Magnetization steps of spins 5/2 on an open chain of 6

All 6 sites have spin s = 5/2. H = Σ J Sᵢ·Sⱼ over 5 bonds:
J = 1 on 1–2, 2–3, 3–4, 4–5, 5–6
Bound the lowest energy E(S) of each total spin. With M the total Sᶻ, which M are provably the ground state's in H − hM?

Bounds on E(S) are rounded outwards (lower ones down, upper ones up), and the largest ε is rounded up. Gaps, steps and percentages come from the printed numbers.

The polarized state has E(15) = 5×6.25 = 31.25. A magnon Σ uᵢS⁻ᵢ lowers this by ε if εuᵢ = Σⱼ J sⱼ(uᵢ − uⱼ). Here Σⱼ J sⱼ is 2.5 on {1,6} and 5 on {2,3,4,5}, which leads to ε(ε − 5/2)(ε − 5)(ε − 15/2)(ε² − 10ε + 25/4) = 0. The largest ε is the top root of ε² − 10ε + 25/4, just under 9.3302. With each spin split into 2s spins 1/2, magnons are bosons whose hard cores and SᶻSᶻ repulsion (J > 0) only raise the energy, so E(15 − k) ≥ 31.25 − 9.3302k, and ε is the saturation field.

For S = 13, split H − 9M into solvable pieces, whose minima add up to a lower bound. S(A) sums the spins on the sites A, and a ⊗ b → c gives the sizes of two spins and of their sum. M′ is a piece's own M:
  S₁·S₂ − 5M′ is least at 5/2 ⊗ 5/2 → 4: 1.25 − 5×4 = −18.75; likewise S₅·S₆
  S₂·S₃ − 4M′ is least at 5/2 ⊗ 5/2 → 3: −2.75 − 4×3 = −14.75; likewise S₄·S₅
  S₃·S₄ − 5M′ is least at 5/2 ⊗ 5/2 → 4: 1.25 − 5×4 = −18.75
The pieces' fields total 5 on 1, 6; 5 + 4 = 9 on 2, 3, 4, 5. The field missing on single spins costs at most 2×4×(5/2) = 20. The sum is −2×18.75 − 2×14.75 − 18.75 − 20 = −105.75, so at M = S, E(S) ≥ −105.75 + 9S.

A moment bound minimizes ⟨H⟩ requiring only ⟨O†O⟩ ≥ 0 for spin polynomials O of a given degree (at degree 3, scalars and vectors on connected sites), and that S² acts as S(S+1) in the moments used. From degree 2 it also uses two facts about a sector's lowest state: ⟨[H, Sᵢ·Sⱼ×Sₖ]⟩ = 0, and ⟨[O, [H, O]]⟩ ≥ 0 for O = Σ c Sᵢ·Sⱼ. At S = 13 the sizes are 9 (<0.1 s), 75 (<0.1 s) and 153 (<0.1 s) moments. Certified bounds on E(S), with the pieces retuned for each S:
S | multiplets | magnons ≥ | pieces ≥ | degree 1 ≥ | degree 2 ≥ | degree 3 ≥ | trial ≤
14 | 5 | 21.919 | 21.250 | 12.056 | 21.831 | 21.919 | 21.920
13 | 15 | 12.589 | 11.250 | 3.908 | 13.222 | 13.371 | 13.383
12 | 35 | 3.259 | 2.750 | −3.552 | 5.374 | 5.565 | 5.588
11 | 70 | −6.071 | −5.750 | −10.348 | −1.760 | −1.542 | −1.508
10 | 126 | −15.401 | −12.375 | −16.494 | −8.214 | −7.982 | −7.939
9 | 204 | −24.732 | −19.000 | −21.999 | −14.014 | −13.776 | −13.727
8 | 300 | −34.062 | −24.500 | −26.865 | −19.172 | −18.938 | −18.884
7 | 405 | −43.392 | −29.417 | −31.091 | −23.694 | −23.470 | −23.412
6 | 505 | −52.722 | −33.250 | −34.667 | −27.573 | −27.362 | −27.304
5 | 581 | −62.052 | −36.417 | −37.591 | −30.780 | −30.588 | −30.537
4 | 609 | −71.383 | −37.084 | −39.870 | −33.268 | −33.108 | −33.071
3 | 575 | −80.713 | −37.750 | −41.548 | −35.024 | −34.910 | −34.884
2 | 475 | −90.043 | −38.084 | −42.699 | −36.141 | −36.067 | −36.050
1 | 315 | −99.373 | −38.417 | −43.412 | −36.774 | −36.731 | −36.721
0 | 111 | −108.703 | −38.750 | −43.751 | −37.051 | −37.029 | −37.027

Relative to the spectrum's width, about 31.25 + 37.027 = 68.277, the worst gaps to the trial energies are 105% for magnons (at S = 0), 8.8% for pieces (at S = 7), 14% for degree 1 (at S = 14), 0.42% for degree 2 (at S = 8) and 0.085% for degree 3 (at S = 6).

M = S is lowest wherever its trial energy − hS is below the lower bound − hS′ of every other spin S′. That proves these steps below saturation:
  M = 0 between h = 0 and −36.731 + 37.027 = 0.296
  M = 1 between h = −36.721 + 37.029 = 0.308 and −36.067 + 36.721 = 0.654
  M = 2 between h = −36.05 + 36.731 = 0.681 and −34.91 + 36.05 = 1.14
  M = 3 between h = −34.884 + 36.067 = 1.183 and −33.108 + 34.884 = 1.776
  M = 4 between h = −33.071 + 34.91 = 1.839 and −30.588 + 33.071 = 2.483
  M = 5 between h = −30.537 + 33.108 = 2.571 and −27.362 + 30.537 = 3.175
  M = 6 between h = −27.304 + 30.588 = 3.284 and −23.47 + 27.304 = 3.834
  M = 7 between h = −23.412 + 27.362 = 3.95 and −18.938 + 23.412 = 4.474
  M = 8 between h = −18.884 + 23.47 = 4.586 and −13.776 + 18.884 = 5.108
  M = 9 between h = −13.727 + 18.938 = 5.211 and −7.982 + 13.727 = 5.745
  M = 10 between h = −7.939 + 13.776 = 5.837 and −1.542 + 7.939 = 6.397
  M = 11 between h = −1.508 + 7.982 = 6.474 and 5.565 + 1.508 = 7.073
  M = 12 between h = 5.588 + 1.542 = 7.13 and 13.371 − 5.588 = 7.783
  M = 13 between h = 13.383 − 5.565 = 7.818 and 21.919 − 13.383 = 8.536
  M = 14 between h = 21.92 − 13.371 = 8.549 and 31.25 − 21.92 = 9.33
The widest of these, at 14/15 of the full M, spans 8.4% of the saturation field. The graph is bipartite, so Lieb–Mattis gives S = 0 at h = 0 without any numerics.